Critical couplings of the tail 1/r³ with interior 2 − r in four dimensions, from Birman–Schwinger traces

In the continuum in four dimensions, H = −∇² − g v(r) (ħ = 1, mass ½), with v(r) = 2 − r for r < 1 and v(r) = 1/r³ beyond. Bound states with ℓ = 0 appear at couplings g₁ < g₂ < …. Bound the first two from the sums Tₙ = Σⱼ gⱼ⁻ⁿ, then repeat for ℓ = 1 and for ℓ = 2.

Bounds are rounded outwards (lower ones down, upper ones up). Percentages come from the printed numbers.

At zero energy and r < 1 the radial function is f, with f″ + 3f′/r = −g v f and f(0) = 1, and for r > 1 the decaying radial function is h/r², with h″ − h′/r = −g v h and h(∞) = 1. They match when the Jost function D(g) = f h + (f′h − f h′)/2, at r = 1, vanishes. In f = Σ(−g)ⁿfₙ and h = Σ(−g)ⁿhₙ, each order multiplies by v and then turns r^p into r^(p+2)/((p + 2)(p + 4)) inside, and r^(−p) into r^(2−p)/((p − 2)p) outside. With D = Σ(−g)ⁿdₙ:

f₁ = r²/4 − r³/15 and h₁ = 1/(3r), so at r = 1, f₁ = 11/60, f₁′ = 3/10, h₁′ = −1/3
d₁ = 1/3 + 1/2 = 5/6 ≈ 0.8333333
f₂ = r⁴/48 − 23r⁵/2100 + r⁶/720 and h₂ = 1/(24r²), so at r = 1, f₂ = 71/6300, f₂′ = 31/840, h₂′ = −1/12
d₂ = 107/3600 + 17/120 + 1/12 = 917/3600 ≈ 0.2547222
f₃ = r⁶/1152 − 359r⁷/529200 + 173r⁸/1008000 − r⁹/71280 and h₃ = 1/(360r³), so at r = 1, f₃ = 30323/87318000, f₃′ = 28381/16632000, h₃′ = −1/120
d₃ = 15247/12700800 + 33/2800 + 31/1440 + 1/144 = 105311/2540160 ≈ 0.04145841
d₄ ≈ 0.004230572, d₅ ≈ 0.0002972429, d₆ ≈ 0.00001528980

Decimals are shown rounded, and later steps use unrounded values. D is the determinant Π(1 − g/gⱼ) of a positive kernel, so T₁ = d₁, T₂ = d₁T₁ − 2d₂, and so on by Newton's identities:

T₂ = 25/36 − 917/1800 = 37/200 = 0.185
T₃ = 37/240 − 917/4320 + 105311/846720 = 1247/18816 ≈ 0.066273384
T₄ = 6235/112896 − 33929/720000 + 105311/3048192 − 433435327/25613280000 ≈ 0.025730597
T₅ ≈ 0.010191404, T₆ ≈ 0.0040595790

Positivity means Tₙ^(−1/n) < g₁ < Tₙ₋₁/Tₙ. By Bonferroni's inequalities, the first zero of D cut off at order n is a lower bound for odd n and an upper one for even n. A validated node count gives 2.504202 < g₁ < 2.504203, and brackets give each printed bound's relative error, from the middle of that interval.

n | Tₙ^(−1/n) | Tₙ₋₁/Tₙ | zero at order n
1 | 1.20 (52%) | none | 1.20 (52%)
2 | 2.32 (7.4%) | 4.51 (80%) | none
3 | 2.471 (1.3%) | 2.80 (12%) | 2.06 (18%)
4 | 2.4968 (0.30%) | 2.576 (2.9%) | none
5 | 2.5023 (0.076%) | 2.525 (0.83%) | 2.478 (1.0%)
6 | 2.50372 (0.019%) | 2.5105 (0.25%) | 2.5071 (0.12%)

Four traces also define a 2×2 Ritz problem, (T₁ − gT₂)(T₃ − gT₄) = (T₂ − gT₃)², or g² − 24.95004g + 57.07304 = 0. Its roots G₁ ≈ 2.54763 and G₂ ≈ 22.402 give g₁ ≤ 2.548, 1.6 times closer than T₃/T₄, and g₂ ≤ 22.5. Taking G₂⁻⁴ ≈ 3.97×10⁻⁶ out of T₄ raises that trace's bound from 2.496821 to g₁ ≥ 2.496918, which removes 1.3% of its error. Taking G₁⁻² ≈ 0.15407 out of T₂ gives g₂ ≥ 5.68, which is 27% below the node count's g₂ ≈ 7.7731.

For ℓ = 1, the divisors are (p + 2)(p + 6) and (p − 2)(p + 2), and D = f h + (f′h − f h′)/4:
f₁ = r²/6 − r³/21 and h₁ = 1/(5r), so at r = 1, f₁ = 5/42, f₁′ = 4/21, h₁′ = −1/5
d₁ = 1/6 + 1/4 = 5/12 ≈ 0.4166667
f₂ = r⁴/96 − 11r⁵/1890 + r⁶/1260 and h₂ = 1/(60r²), so at r = 1, f₂ = 163/30240, f₂′ = 131/7560, h₂′ = −1/30
d₂ = 7/720 + 11/280 + 1/40 = 373/5040 ≈ 0.07400794
f₃ = r⁶/2880 − 667r⁷/2328480 + r⁸/12960 − r⁹/147420 and h₃ = 1/(1260r³), so at r = 1, f₃ = 23819/181621440, f₃′ = 823/1297296, h₃′ = −1/420
d₃ = 23/79380 + 1339/604800 + 19/5040 + 1/720 = 97319/12700800 ≈ 0.007662431
d₄ ≈ 0.0005294428
T₂ = 25/144 − 373/2520 = 43/1680 ≈ 0.02559524
T₃ = 43/4032 − 373/12096 + 97319/4233600 = 3973/1411200 ≈ 0.002815334
T₄ = 3973/3386880 − 16039/8467200 + 97319/30481920 − 23077961/10897286400 = 963629/2724321600 ≈ 0.0003537134
Then g² − 66.81755g + 459.4638 = 0, so 7.292 ≤ g₁ ≤ 7.79 and, from T₃, 11.2 ≤ g₂ ≤ 59.1.

For ℓ = 2, the divisors are (p + 2)(p + 8) and (p − 2)(p + 4), and D = f h + (f′h − f h′)/6:
f₁ = r²/8 − r³/27 and h₁ = 1/(7r), so at r = 1, f₁ = 19/216, f₁′ = 5/36, h₁′ = −1/7
d₁ = 1/9 + 1/6 = 5/18 ≈ 0.2777778
f₂ = r⁴/160 − 43r⁵/11880 + r⁶/1944 and h₂ = 1/(112r²), so at r = 1, f₂ = 269/85536, f₂′ = 89/8910, h₂′ = −1/56
d₂ = 187/38880 + 163/9072 + 1/84 = 9439/272160 ≈ 0.03468180
f₃ = r⁶/5760 − 641r⁷/4324320 + 71r⁸/1710720 − r⁹/262440 and h₃ = 1/(3024r³), so at r = 1, f₃ = 66277/1050809760, f₃′ = 10067/33359040, h₃′ = −1/1008
d₃ = 7331/64665216 + 13687/17962560 + 13/10368 + 1/2016 = 60629/23094720 ≈ 0.002625232
d₄ ≈ 0.0001367577
T₂ = 25/324 − 9439/136080 = 1061/136080 ≈ 0.007796884
T₃ = 1061/489888 − 9439/979776 + 60629/7698240 = 1373/3367980 ≈ 0.0004076628
T₄ ≈ 0.00011323965 − 0.00027041002 + 0.00072923114 − 0.00054703062 ≈ 0.00002503015
Then g² − 130.2915g + 1810.541 = 0, so 14.13 ≤ g₁ ≤ 15.9 and, from T₃, 18.6 ≤ g₂ ≤ 114.5.

In these two cases node counts give g₁ ≈ 7.3882 and 14.522, and g₂ ≈ 16.071 and 26.819, so g₂/g₁ goes from 3.10 to 2.18 and 1.85. Bargmann's 1/T₁ now falls short of g₁ by 68% and 75%, and T₂^(−1/2) by 15% and 22%. These intervals don't order the second ℓ = 0 level and the first ℓ = 2 level, which the node count puts at g ≈ 7.7731 and 14.522.